One electron on the bare nuclei of CHFOS (SMILES O=C(F)S)

The 5 nuclei of CHFOS are fixed by this idealized Z-matrix, in bohr and degrees:
O1
C2 O1 2.3
F3 C2 2.55 O1 118
S4 C2 3.3 O1 123 F3 180
H5 S4 2.55 C2 94 O1 0
One nonrelativistic electron in ℝ³ has H = −½Δ − Σ Zᵢ/rᵢ in atomic units. We enclose the deepest levels of this ion, CHFOS³⁹⁺.

Bounds are rounded outwards (lower ones down, upper ones up). Percentages come from the printed numbers.

Near a nucleus Z, the other 4 attract by Φ + U₁ + U₂ + …, where the multipole Uₗ has the angular mean square (Mₗrˡ)²/(2l+1), so M₁ is the field. Its 1s level should be near e = −Z²/2 − Φ. Distances are shown rounded, but all sums use them unrounded.
F3: Φ = 8/4.16 + 6/2.55 + 16/5.05 + 1/6.71 ≈ 7.591, so e ≈ −48.091. The fields, 0.92 from C2, 0.63 from S4, 0.46 from O1 and 0.022 from H5, combine to M₁ = 1.87; M₂ = 0.503 and M₃ = 0.157.
S4: Φ = 8/4.94 + 6/3.3 + 9/5.05 + 1/2.55 ≈ 5.609, so e ≈ −133.609. The fields, 0.55 from C2, 0.35 from F3, 0.33 from O1 and 0.15 from H5, combine to M₁ = 1.16; M₂ = 0.249 and M₃ = 0.071.

Cutting space into disjoint balls and their exterior, with Neumann conditions, lowers every level. For a nucleus alone in a ball of radius d, the slopes of hydrogen's regular s and p solutions at Zd give floors, in units of Z²: S (d = 1) has its first two levels above −0.501×256 and −0.126×256; F (d = 1.1) has its first two levels above −0.501×81 and −0.142×81; O (d = 0.6) has no level under −0.509×64; C (d = 0.7) has no level under −0.522×36; H (d = 0.5) has no level under −3.056. In O1's ball the others attract by at most Σ Z/(distance − 0.6) ≈ 6/1.7 + 9/3.56 + 16/4.34 + 1/4.17, which rounds up to 10.0. The exterior's potential is harmonic, so it is lowest on some ball's surface. For each ball, here are that attraction, the floors under its first two levels, and the floor under the potential on its surface.
ball | others | first | second | surface
O1 | 10.0 | −42.6 | – | −23.4
C2 | 16.3 | −35.1 | – | −24.9
F3 | 11.0 | −51.6 | −22.6 | −19.2
S4 | 7.6 | −135.9 | −39.9 | −23.6
H5 | 12.8 | −15.9 | – | −14.8
So at most 2 levels lie under ρ = −42.6, set by O1's first level, and the ground energy is at least −135.9, against −800 for the united atom. The balls tried give no ρ a full hartree above the 1s levels of C and O, so those aren't enclosed.

With that count, Temple's lower bound lies about σ²/(−42.6 − e) under the energy of a trial function with variance σ². A plain 1s has σ² ≈ M₁²/Z² + 9M₂²/2Z⁴ + 45M₃²/Z⁶. The factor 1 + Σ Uₗ(1/(lZ²) + r/((l+1)Z)), over l ≤ L, cancels those multipoles and gains about 9M₁²/4Z⁴ + 15M₂²/2Z⁶ + 525M₃²/8Z⁸.
F3: σ² ≈ 1.87²/81 + 0.503²/1458 + 0.157²/11810 ≈ 0.043, and with every remainder bounded it is at most 0.044, costing 0.044/5.49 = 0.0080. Polarizing gains 0.0012 + 3.6×10⁻⁶ + 3.8×10⁻⁸, and leaves σ² ≤ 0.00025, 1.4×10⁻⁵, 1.1×10⁻⁵ for L = 1, 2, 3.
S4: σ² ≈ 1.16²/256 + 0.249²/14564 + 0.071²/372827 ≈ 0.0053, and with every remainder bounded it is at most 0.0054, costing 0.0054/91.0 = 5.9×10⁻⁵. Polarizing gains 4.6×10⁻⁵ + 2.8×10⁻⁸ + 7.7×10⁻¹¹, and leaves σ² ≤ 4.6×10⁻⁶, 3.1×10⁻⁸, 1.6×10⁻⁸ for L = 1, 2, 3.

Lehmann's method treats the 2 functions together: if (H−λ)(H−ρ) is negative on the span of m of them, m levels lie between λ and ρ. Terms between sites are bounded by Cauchy–Schwarz. This and Ritz's upper bounds take 0.1 s of interval arithmetic. The table has each level's enclosure without polarization, its widths before rounding as L grows, and the best enclosure.
level | near | L=0 | widths at L=1, 2, 3 | best | width/Φ
1 | S4 | [−133.608829, −133.608769] | 5×10⁻⁸, 3×10⁻¹⁰, 2×10⁻¹⁰ | [−133.608816333, −133.608816332] | 2×10⁻⁸%
2 | F3 | [−48.0986, −48.0906] | 4×10⁻⁵, 2×10⁻⁶, 2×10⁻⁶ | [−48.091868, −48.091866] | 3×10⁻⁵%

To more digits F3's e is in [−48.0906652, −48.0906651], so level 2 lies between 0.00120 and 0.00121 below it. The balls' −135.9 was 1.7% too low.